Weighted clusters for the spin-1 bilinear-biquadratic model on the triangular lattice with third-neighbour bonds, J = (−1, −1), b = 1.5

Spins 1 sit on the infinite triangular lattice with third-neighbour bonds. Its 2D cell has one site (A), and A(1,0) is A shifted by (1,0) cells. Each cell's six bonds form two symmetry classes:
class 1, J₁ = −1: A–A(1,0), A–A(0,1), A–A(1,−1) (first neighbours, making a connected net)
class 2, J₂ = −1: A–A(2,0), A–A(0,2), A–A(2,−2) (third neighbours, making separate nets)
H = Σ J [Sᵢ·Sⱼ + b (Sᵢ·Sⱼ)²] counts each bond once, with b = 1.5 and ħ = 1. Bound the ground-state energy per site, e.

Bounds are rounded outwards (lower ones down, upper ones up), and a tiny safety margin can shift even round values. Gaps and percentages come from the printed numbers.

Let c₁, c₂ be the means of ⟨S·S⟩ over each class and q₁, q₂ those of ⟨(S·S)²⟩ over each class. Then e = −3c₁ − 3c₂ − 4.5 q₁ − 4.5 q₂. One bond has S·S = −2, −1, 1 at total spin 0, 1, 2, with levels −4, −0.5, −2.5. Term by term, e ≥ −6 × 4 = −24.0000.

Any state bounds e from above. These repeat a unit along the given cell vectors, perhaps with commuting or disjoint gates on top, so that interval arithmetic can evaluate them on the infinite lattice.
optimized unit | repeated by | e ≤
one unentangled spin | (1,0) (0,1) | −18 + 10⁻⁶
one 10-site cluster | (4,−2) (1,2) | −18.0505
one 9-site cluster joined by three 3-site gates | (3,0) (0,3) | −18.0729

For Anderson's cluster bound, spread one cell's total couplings, −3 for c₁, −3 for c₂, −4.5 for q₁ and −4.5 for q₂, over the matching terms in a cluster, to make an operator W. Averaged over its symmetry copies, ⟨W⟩ = e in the ground state, so e ≥ λ for its lowest eigenvalue λ. The weights can be tuned, and other terms added with weights that cancel over equivalent places, since neither changes that average. These are six of 43 clusters tried with tuned weights, each the best trade-off of bound and simplicity in its size range, except IV, picked as a weaker contrast:
I, a class-2 triangle with one of its 24 neighbours: A, A(2,0), A(0,2), A(1,0)
II, a triangle with two of its 22 neighbours: A, A(1,0), A(−1,0), A(2,0), A(−2,0)
III, a triangle with four of its 22 neighbours: A, A(1,0), A(−1,0), A(0,−1), A(−1,1), A(1,−2), A(−1,2)
IV, A with six of its twelve neighbours: A, A(1,0), A(−1,0), A(0,1), A(0,−1), A(1,−1), A(−1,1)
V, a class-1 bond with six of its 18 neighbours: A, A(1,0), A(0,1), A(1,−1), A(0,−1), A(1,1), A(−1,1), A(2,−1)
VI, a triangle with six of its 22 neighbours: A, A(1,0), A(−1,0), A(1,−2), A(−1,2), A(0,1), A(0,−1), A(1,−1), A(−1,1)

The table has certified lower bounds on e, with the number of free weights in brackets. The gap is from a row's best bound to the best trial state's energy, relative to 6.0729, that state's depth below the infinite-temperature energy −12.
cluster | sites | bonds by class | equal weights | tuned weights | added pair terms | added four-site terms | gap | seconds
I | 4 | 2+3 | −20.1125 | −20.0001 (2) | none free | none free | 32% | 0.1
II | 5 | 4+3 | −19.3511 | −19.2758 (4) | none free | none free | 20% | 0.2
III | 7 | 8+5 | −18.9908 | −18.8944 (12) | −18.8944 (16) | −18.8943 (26) | 14% | 1
IV | 7 | 12+3 | −19.4186 | −19.3275 (2) | none free | none free | 21% | 0.3
V | 8 | 13+6 | −19.0203 | −18.9131 (8) | −18.8582 (12) | −18.8582 (32) | 13% | 4
VI | 9 | 16+7 | −18.8199 | −18.7306 (12) | −18.7274 (16) | not run | 11% | 5
On VI, tuned weights close 12% of the gap from −18.8199 and added pair terms 0.43%. The 5 sites of II beat the 7 of IV by 0.0517.

Number the sites of VI from 1 to 9. Each row's terms share its weight evenly.
for | terms | equal weight | mean in a ground state of that W | tuned weight
c₁ | 1–2, 1–3 | −0.375 | −0.192 | −1.11
c₁ | 1–6, 1–7, 1–8, 1–9 | −0.75 | −0.266 | 1.01
c₁ | 2–6, 2–8, 3–7, 3–9 | −0.75 | −0.171 | −5.39
c₁ | 4–7, 4–8, 5–6, 5–9 | −0.75 | −0.228 | 1.69
c₁ | 6–9, 7–8 | −0.375 | −0.222 | 0.8
c₂ | 2–3 | −3/7 | −0.309 | −0.44
c₂ | 2–4, 2–5, 3–4, 3–5 | −12/7 | −0.397 | −1.98
c₂ | 6–7, 8–9 | −6/7 | −0.542 | −0.58
q₁ | 1–2, 1–3 | −0.5625 | 2.167 | −1.44
q₁ | 1–6, 1–7, 1–8, 1–9 | −1.125 | 2.256 | 0.88
q₁ | 2–6, 2–8, 3–7, 3–9 | −1.125 | 2.134 | −6.14
q₁ | 4–7, 4–8, 5–6, 5–9 | −1.125 | 2.195 | 1.56
q₁ | 6–9, 7–8 | −0.5625 | 2.192 | 0.64
q₂ | 2–3 | −9/14 | 2.308 | −0.91
q₂ | 2–4, 2–5, 3–4, 3–5 | −18/7 | 2.390 | −2.88
q₂ | 6–7, 8–9 | −9/7 | 2.537 | −0.71
Equal weights let q₂ be 2.308 on 2–3 but 2.537 on the equivalent 6–7. Tuning gives these two terms the weights −0.91 and −0.36, and both means become 2.281 in a mixture of the tuned W's lowest states. For total Sᶻ = 0, 1, 2, 3, 4, W's lowest levels are −18.7340, −18.7340, −18.6066, −18.3618, −17.9972, and no other sector goes below the least of them. With these rounded weights, interval Cholesky factorization proves W ≥ −18.7341, so e ≥ −18.7341. The table's −18.7306 comes from a separate certificate, with the weights tuned to seven decimals.

The best lower bound is the table's entry for VI with added pair terms, whose certificate isn't printed. So −18.7274 ≤ e ≤ −18.0729, which is 0.0729 to 0.7274 below the unentangled state's −18.
uncertified mean | optimum of cluster VI | best trial state | difference × coefficient in e
c₁ | −0.2452 | −0.0521 | −0.5793
c₂ | −0.2804 | −0.0383 | −0.7263
q₁ | 2.2360 | 2.0468 | 0.8514
q₂ | 2.2760 | 2.0297 | 1.1084
The last column adds up to 0.6542, which differs from cluster VI's gap of 0.6545 owing to rounding.

Retuning cluster III, without added terms, at other values of b gives these bounds, beside its uncertified means:
b | e ≥ | c₁ | c₂ | q₁ | q₂
0 | −6.0001 | 1.00 | 1.00 | 1.00 | 1.00
0.5 | −9.0001 | 1.00 | 1.00 | 1.00 | 1.00
1 | −12.0001 | 0.26 | 0.26 | 1.74 | 1.74
2 | −25.8250 | −0.32 | −0.32 | 2.31 | 2.31
2.5 | −32.7695 | −0.33 | −0.33 | 2.32 | 2.31
3.5 | −46.6759 | −0.34 | −0.34 | 2.32 | 2.32
Used as a trial state at another b, the original ground state has energy e + (−3q₁ − 3q₂)(b − 1.5), which can't be below that row's bound. Since e ≤ −18.0729, b = 3.5 gives 3q₁ + 3q₂ ≤ (−46.6759 + 18.0729)/(−2) ≤ 14.302 and b = 1 gives 3q₁ + 3q₂ ≥ (−12.0001 + 18.0729)/0.5 ≥ 12.145.